Closed-walk bounds for the Γ-matrix Kitaev model on a 1/3-depleted simple cubic lattice, K = (3, 3, 2)

Spins 3/2, each with five anticommuting Hermitian matrices Γ that square to 1, sit on an infinite simple cubic lattice with 1/3 of its sites removed. Its 3D cell has six sites (A1 to A3, B1 to B3), and A2(0,0,−1) is A2 shifted by (0,0,−1) cells. Each cell's twelve bonds form three symmetry classes:
class 1, K₁ = 3: A1–A2(0,0,−1), A1–A3(1,0,−1), A2–A3 (making chains)
class 2, K₂ = 3: A1–B1, A1–B3, A2–B1(−1,0,0), A2–B2, A3–B2(−1,−1,0), A3–B3(0,−1,0) (making chains)
class 3, K₃ = 2: B1–B2, B1–B3(1,0,0), B2–B3 (making chains)
A site uses a different Γ for each of its bonds in H = Σ K ΓᵢΓⱼ. Bound the ground-state energy per site, e, without assuming a flux sector.

Bounds are rounded outwards (lower ones down, upper ones up), and any percentage after “over” down. Gaps come from the printed bounds.

Kitaev's mapping turns H into free Majorana fermions with conserved bond signs uᵢⱼ = −uⱼᵢ = ±1. For the best signs, e = −⟨|ε|⟩/2, averaged over the eigenvalues ε of Mᵢⱼ = iKuᵢⱼ. Row sums show |ε| ≤ 12. The moments μₙ = ⟨εⁿ⟩ count closed walks, and odd loops cancel against their reverses. Let w₁, w₂, w₃ be the mean product of iu around these loops, from −1 (π flux) to 1:
w₁: A1–B1–B2–B3, three squares a cell
w₂: A1–B1–B3(1,0,0)–A1(1,0,0)–A2(1,0,−1)–A3(1,0,−1), three hexagons a cell
w₃: A1–B1–B2–A2–B1(−1,0,0)–B3, three hexagons a cell
With ΣK² = 36 at A1 and 26 at B1,
  μ₂ = 31
  μ₄ = 1713 + 144w₁
  μ₆ = 112258 + 19008w₁ + 2916w₂ + 1944w₃
  μ₈ = 7997081 + 2036448w₁ + 571536w₂ + 352512w₃ + 238464v
where −1 ≤ v ≤ 1 averages the 27 further loops a cell that 8 steps can trace.

Cauchy–Schwarz gives e ≥ −√μ₂/2 ≥ −2.7839. An even polynomial that touches t = |ε| from above at 4 and 8 uses more:
  180224 + 19200t² − 192t⁴ + t⁶ − 110592t = (t − 4)²(t − 8)²(176 + 24t + t²) ≥ 0.
Averaging gives 110592⟨|ε|⟩ ≤ 558786 − 8640w₁ + 2916w₂ + 1944w₃, which is at most 572286, at w₁ = −1, w₂ = 1 and w₃ = 1. So e ≥ −95381/36864 > −2.5874.

For a trial sector, take u = 1 along each bond as listed, but −1 on A2–B1(−1,0,0), A3–B2(−1,−1,0), A1(0,0,1)–A2 and B1(0,0,1)–B3(1,0,1), repeated by (1,0,0), (0,1,2) and (0,1,0). Then w₁ = −1, w₂ = 1/3 and w₃ = 1, and this sector has μ₄ = 1569 and μ₆ = 96166. Hölder's inequality gives e ≤ −√(μ₂³/μ₄)/2 ≤ −2.1787, and polynomials under |ε| of degree 8, 12 and 32 give −2.4052, −2.4540 and −2.4984. An uncertified band sum is −2.5067.

Any even polynomial above |ε| on [0, 12] bounds e from below once every loop is given its worst flux. A linear program picks one of each degree, and Sturm's theorem checks it. The last two columns describe the uncertified optimum, and like the gap they use the loop relations.
degree | loop types | e ≥ | with loop relations | relative gap to −2.4984 | touches at t | w₁, w₂, w₃
2 | 0 | −2.7839 | −2.7839 | 11% | 5.6 | –
4 | 1 | −2.6885 | −2.6885 | 7.6% | 5.1, 12.0 | −1
6 | 3 | −2.5862 | −2.5862 | 3.5% | 3.8, 8.2 | −1, 1, 1
8 | 9 | −2.5814 | −2.5737 | 3.0% | 3.5, 7.9, 12.0 | −1, 1, 1
10 | 29 | −2.5753 | −2.5460 | 1.9% | 2.7, 6.1, 8.9 | −1, 1, 1
12 | 154 | −2.5753 | −2.5413 | 1.7% | 2.5, 5.9, 8.8, 12.0 | −1, 1, 1
The 4656 loop relations at degree 12 are among the linear inequalities that follow when two loops' signs fix that of a third.

The best lower bound is the table's entry for degree 12 with loop relations, from a separate polynomial that isn't printed. So −2.5413 ≤ e ≤ −2.4984. At degree 12 with the loop relations, w₁ ≥ −0.23 would force e ≥ −2.4983, so over 61% of those squares have π flux; and w₃ ≤ −0.25 would force e ≥ −2.4982, so over 37% of those hexagons have zero flux. The 0.0429 between the bounds is too wide for this energy argument to fix the sign of w₂ or w₃.